The number of promoted electrons in trans-HAsAsH from energy bounds alone

HAsAsH is a chain H–As–As–H with dihedral angle τ (0° is cis), with its middle bond along z, lying in the yz plane when planar. It has As–H = 1.54 Å, As–As = 2.26 Å, ∠HAsAs = 93° and τ = 180°. Ĥ is the Coulomb Hamiltonian of 10 electrons (58 more are frozen) in 9 orbitals: 11bu² 12bu² 12ag² 13ag² 5au² of Hartree–Fock (RHF) in cc-pVDZ, and the 4 virtual combinations closest to the STO-3G space. Its rounded integrals define a finite-basis problem, not the continuum one. Energies are in mEh, with totals counted from E(RHF) = −4469.489 Eh. The Fock levels are 11bu −702 (74% on As), 12bu −469 (77% on As), 12ag −449 (57% on As), 13ag −352 (94% on As), 5au −324 (100% on As), 5bg 58 (100% on As), 13bu 254 (91% on As), 14bu 370 and 14ag 370. Percentages are uncertified weights of orbitals on sets of like atoms and, below, of vectors in excitations i → a of the RHF determinant (only the largest are listed).

ψ is the lowest of 1402 ¹Ag states (in C₂h), and A is the number of promoted electrons, the total occupation of the orbitals that RHF leaves empty. Operators are projected on these states. Enclose ⟨A⟩ in ψ from the concavity of the lowest energy of Ĥ + λA, using a sharp floor under the second level and these trial states, found anew at each λ in fixed orbitals: configuration interaction truncated by excitation rank. Bounds are rounded outwards. Widths are taken from the printed bounds; other table entries, intermediate steps and diagnostics use unrounded values.

As exceptions, the worked example's bounds on ⟨A⟩, its δ, each λ* and ratios quoted in the text come from the printed numbers. The Ritz bound U is rounded up, and Temple's L down.

The RHF value is 0. A's spectrum lies between A₋ = 0 and A₊ = 8. With ψ as a trial state, the lowest ¹Ag level of Ĥ + λA obeys E₀(λ) ≤ E₀(0) + λ⟨A⟩. So ⟨A⟩ is enclosed by a Ritz bound U ≥ E₀(0) and Temple's L = E − σ²/(β − E) ≤ E₀(±λ), where E and σ are a trial state's mean energy and spread. β is the second level (at λ = 0, 45% 5au² → 5bg²) rounded down, and is proved by an untimed Cholesky factorization after lifting the lowest state. λ is in mEh.

CISDT (286 functions) has U = −74.7. At λ = 200, L = −52.48 − 62.095²/(592 + 52.48) ≈ −58.5, so ⟨A⟩ ≥ (−58.5 + 74.7)/200 ≈ 0.08. At λ = −50, L = −84.07 − 97.881²/(155 + 84.07) ≈ −124.2, so ⟨A⟩ ≤ (−74.7 + 124.2)/50 ≈ 0.99.
λ | E | σ | β | L | ⟨A⟩
−200 | −157.6 | 172 | −155 | −11617.7 | ≤ 57.72
−100 | −96.9 | 113 | 52 | −182.1 | ≤ 1.08
−50 | −84.1 | 97.9 | 155 | −124.2 | ≤ 0.99
−20 | −78.2 | 91.2 | 216 | −106.5 | ≤ 1.59
−10 | −76.4 | 89.2 | 237 | −101.8 | ≤ 2.71
0 | −74.7 | 87.3 | 257 | −97.8 | –
50 | −67.4 | 79.1 | 359 | −82.2 | ≥ −0.15
100 | −61.5 | 72.4 | 460 | −71.6 | ≥ 0.03
200 | −52.5 | 62.1 | 592 | −58.5 | ≥ 0.08
500 | −36.5 | 43.7 | 919 | −38.6 | ≥ 0.07
1000 | −24.3 | 29.3 | 1440 | −25.0 | ≥ 0.04

Summed over excited states, the uncertified curvature −E₀″(0) is χ = 2×0.187²/337 (45% 5au² → 5bg²) + 2×0.217²/354 (50% 13ag² → 5bg²) + 2×0.137²/757 (27% 12ag 5au → 5bg 14bu) + 2×0.153²/892 (11% 12ag 13ag → 13bu 14bu) + … ≈ 0.00117. If the uncertainty δ = U − L(0) = 23.1 and χ stayed constant, ±λ would give a width of 2δ/λ + χλ, which is least, 0.46, at λ* = √(46.2/0.00117) ≈ 200. At the two best λ, though, E − L is 6.0 and 40. Of the actual 0.91, rounding aside, about 75% comes from the errors of L, 13% from the error of U and the rest from curvature. Upper bounds E cannot replace L: doing so at λ = ±50 would claim [0.146, 0.187], and miss the true 0.198.

For each trial space, trying round λ in a range set by λ*, the excitation gap and A's spread, and with the width in units of 0.198, the distance from RHF's 0 to the uncertified true 0.198:
trial | dimension | ms each | δ | λ* | best λ tried | lower | upper | width
RHF | 1 | <0.1 | 280 | 690 | 1000, −50 | A₋ | A₊ | 40
CISD | 72 | 0.6 | 26 | 210 | 200, −50 | 0.0 | 1.1 | 5.6
CISDT | 286 | 4 | 23 | 200 | 200, −50 | 0.08 | 0.99 | 4.6
CISDTQ | 734 | 34 | 1.0 | 41 | ±50 | 0.16 | 0.28 | 0.61
CISDTQ5 | 1138 | 150 | 0.74 | 36 | 50, −20 | 0.164 | 0.260 | 0.48
CISDTQ56 | 1351 | 250 | 0.010 | 4.1 | ±5 | 0.192 | 0.203 | 0.056

From CISDT to CISDTQ56, δ shrinks 2300-fold and the width 83-fold. Every other configuration has A ≥ 1, so the RHF determinant has a weight of at least 0.797 in ψ. The largest changes of occupation from RHF are 12ag −0.033, 13ag −0.031, 5au −0.098, 5bg +0.105 and 13bu +0.040 (uncertified).

Varying As–As, with new orbitals, CISDTQ56 gives:
As–As | RHF value | β − U | δ | λ | lower | upper
2.00 Å | 0 | 384 | 0.0042 | ±5 | 0.1477 | 0.1532
2.26 Å | 0 | 336 | 0.010 | ±5 | 0.192 | 0.203
2.60 Å | 0 | 246 | 0.037 | ±5 | 0.280 | 0.308
3.10 Å | 0 | 161 | 0.17 | ±10 | 0.476 | 0.570
3.60 Å | 0 | 116 | 0.48 | ±10 | 0.73 | 0.95

So ⟨A⟩ rises at each step from 2.00 Å to 3.60 Å.